The first gap of a non-separable three-dimensional optical lattice, without searching the zone

An atom in the infinite continuum has H = −(∂x² + ∂y² + 1.5∂z²) + V, of period 2π in each coordinate, with

V = −1.5 C₁ − 1.5 C₂ − 1.5 C₃ + 0.3 C₄ − 0.6 C₅ − 0.2 C₆
C₁ = cos x
C₂ = cos y
C₃ = cos z
C₄ = cos y cos z
C₅ = cos 2z
C₆ = cos 2x cos y

All quantities are dimensionless, and Eₙ(k) is the nth Bloch level. Bound Δ = min E₂(k) − max E₁(k).

Bounds are rounded outwards (lower ones down, upper ones up). Percentages and bounds on Δ come from the printed numbers.

First compare with separable potentials. For factors in [−1, 1], a product falls short of 1 by at most the sum of their shortfalls, and is at most the mean of their squares. Both bounds are exact at the origin:

−1 + cos y + cos z ≤ C₄ ≤ 1/2 + (1/4) cos 2y + (1/4) cos 2z
−1 + cos 2x + cos y ≤ C₆ ≤ 1/2 + (1/4) cos 4x + (1/4) cos 2y
V ≥ V₋ = −0.4 − 1.5 cos x − 0.05 cos 4x − 1.2 cos y − 0.05 cos 2y − 1.2 cos z − 0.6 cos 2z
V ≤ V₊ = 0.35 − 1.5 cos x − 0.2 cos 2x − 1.7 cos y + 0.075 cos 2y − 1.5 cos z − 0.525 cos 2z

Their bands are sums of one-dimensional bands, whose edges are periodic or antiperiodic levels. Leaving out the constants:

axis | V₋: band 1 starts above | V₋: band 2 starts above | V₊: band 1 ends below
x | −0.710 | 0.631 | −0.755
y | −0.517 | 0.634 | −0.820
z | −0.509 | 0.921 | −0.650

So E₁ ≤ 0.35 − 0.755 − 0.82 − 0.65 = −1.875 and, exciting along y, E₂ ≥ −0.4 − 0.71 + 0.634 − 0.509 = −0.985. That proves Δ ≥ 0.89.

Next put walls at x, y, z = ±π. Every Bloch state is allowed by free (Neumann) walls, and every state within hard (Dirichlet) walls obeys any Bloch condition. So at all k, E₂ is at least the second free level N₂, and E₁ at most the first hard level D₁. The box's states separate by parity. Term by term V ≥ −(1.5×1 + 1.5×1 + 1.5×1 + 0.3×1 + 0.6×1 + 0.2×1) = −5.6, and subdividing the cell proves V ≥ v = −5.01.

The factor cosⁿ(x/2) vanishes on the walls, and has ⟨−∂x²⟩ = n²/(8n − 4) and ⟨cos hx⟩ = n!²/[(n − h)!(n + h)!]. The product with n = 3, 2 and 3 has kinetic energy 9/20 + 1/3 + 27/40, and ⟨C₁⟩ = 3/4, ⟨C₂⟩ = 2/3, ⟨C₃⟩ = 3/4, ⟨C₄⟩ = 1/2, ⟨C₅⟩ = 3/10 and ⟨C₆⟩ = 1/5. So D₁ ≤ −1.861.

N₂ is the least of the second all-even free level and the other parities' lowest ones.

In large bases of sines and cosines, Ritz's method and a Schur complement, with V ≥ −5.01 on the omitted functions, give:

walls | first function | its energy | lowest level | second level
free | 1 | 0 | [−2.025, −2.024] | [0.014, 0.015]
free | sin(z/2) | 1.125 | [−0.507, −0.506] | –
free | sin(y/2) | 1 | [−0.78813, −0.78812] | –
free | sin(x/2) | 1 | [−0.605, −0.604] | –
free | sin(y/2) sin(z/2) | 2.2 | [0.926, 0.927] | –
free | sin(x/2) sin(z/2) | 2.125 | [0.917, 0.918] | –
free | sin(x/2) sin(y/2) | 2 | [0.543, 0.544] | –
free | sin(x/2) sin(y/2) sin(z/2) | 3.2 | [2.270, 2.271] | –
hard | cos(x/2) cos(y/2) cos(z/2) | −1.3 | [−1.95245, −1.95244] | –

So N₂ ≥ −0.78813, from the sin(y/2) level, D₁ ≤ −1.95244, and Δ ≥ 1.16431. Conversely, E₂ ≤ −0.78812 at k = (0, 1/2, 0) and E₁ ≥ −1.95245 at (1/2, 1/2, 1/2), so Δ ≤ 1.16433. Reflected in the walls, a box's states are Bloch states, and here the walls lose nothing within the precision. Smaller bases, with at least one function for each level, fall short of that upper bound on Δ as follows.

kinetic energy up to | free functions | N₂ ≥ | D₁ ≤ | Δ ≥ | relative shortfall | time
1 | 10 | −4.13 | −1.29 | −2.84 | 344% | 0.2 s
2.5 | 28 | −2.98 | −1.29 | −1.69 | 245% | 0.6 s
5 | 65 | −1.00 | −1.87 | 0.87 | 25% | 0.2 s
10 | 158 | −0.7914 | −1.9484 | 1.1570 | 0.63% | 0.2 s
20 | 400 | −0.78815 | −1.95236 | 1.16421 | 0.010% | 0.3 s

Moving one pair of walls to 0 and 2π gives N₂ ≥ −2.014 and D₁ ≤ −0.539 for x; N₂ ≥ −2.009 and D₁ ≤ −0.742 for y; N₂ ≥ −1.98 and D₁ ≤ −0.485 for z. Each of these fails to separate the bands.